Casimir inequalities for the spin-½ Heisenberg polyacene strip

Each cell n ∈ ℤ has spins aₙ, bₙ, cₙ and dₙ of length ½ (ħ = 1), and

H = Σₙ [2 (aₙ·cₙ + bₙ·dₙ + cₙ·aₙ₊₁ + dₙ·bₙ₊₁) − aₙ·bₙ].

Bound the ground-state energy per cell, e, in exact rationals by adding angular momenta.

Bounds and percentage ranges are rounded outwards (lower ends down, upper ends up). The gap and percentages come from the printed bounds.

Averaged over n, let x = ⟨aₙ·cₙ + bₙ·dₙ + cₙ·aₙ₊₁ + dₙ·bₙ₊₁⟩/4 and y = ⟨aₙ·bₙ⟩, so that e = 8x − y. A block here is two groups of spins, with one coupling inside each and one between them. The pairs in a group of total length A add up to [A(A + 1) − Σs(s + 1)]/2, and groups of lengths A ≥ B have a scalar product in [−B(A + 1), AB]. A block's lowest level, averaged over its images under the lattice's symmetries, is a linear inequality on the means, and a linear program combines these.

Single bonds give x ≥ −3/4 and y ≤ 1/4, so e ≥ −6 − 1/4 = −25/4 = −6.25.

Blocks of three spins:
- c₁·(a₁ + a₂) ≥ −½×(1 + 1), so x ≥ −1/2 (the last optimum had −3/4).
Then e = 8x − y ≥ −4 − 1/4 = −17/4 = −4.25. An optimal point is x = −1/2, y = 1/4. Such blocks of four, five or six gain nothing in x and y alone.

All two-group blocks of up to six among seven consecutive spins (ordered a₁, b₁, c₁, d₁, a₂, …), with 10 unknowns, stay at −17/4.

From above, take products of blocks in which two groups at full length are coupled to their least total spin. The projection theorem gives the moments, and a bond between blocks has their product. Periods of 1 and 2 cells were searched.
- Single spins, repeated every cell: point a₁, b₁ up and c₁, d₁ down. Then x = −1/4 and y = 1/4, so e ≤ −9/4 = −2.25.
- Pairs, repeated every cell: couple a₁ with c₁ to a singlet, so that ⟨a₁·c₁⟩ = −3/4; likewise b₁ with d₁. Then x = (−2×3/4 + 2×0)/4 = −3/8 and y = 0, so e ≤ −3.
- Up to five spins: nothing lower was found.

Numerically, weighted clusters of 13 spins certify e ≥ −3.757 (0.4 s for the best cluster tried), and a matrix-product state of bond dimension 32 certifies e ≤ −3.625 (1 s). The gap between the rational bounds −17/4 and −3 is 1.25, about 34% of |e| ≈ 3.625. By the numerical bounds, the rational lower bound's own error is 39 to 50% of that gap.

The matrix-product state has x = −0.437 and y = 0.129 (uncertified). Its excess over −17/4 is the sum of each inequality's slack times its multiplier:

inequality | slack | multiplier | product
x ≥ −1/2 | 0.063 | 8 | 0.504
y ≤ 1/4 | 0.121 | 1 | 0.121

These products, from the rounded means, add up to 0.625.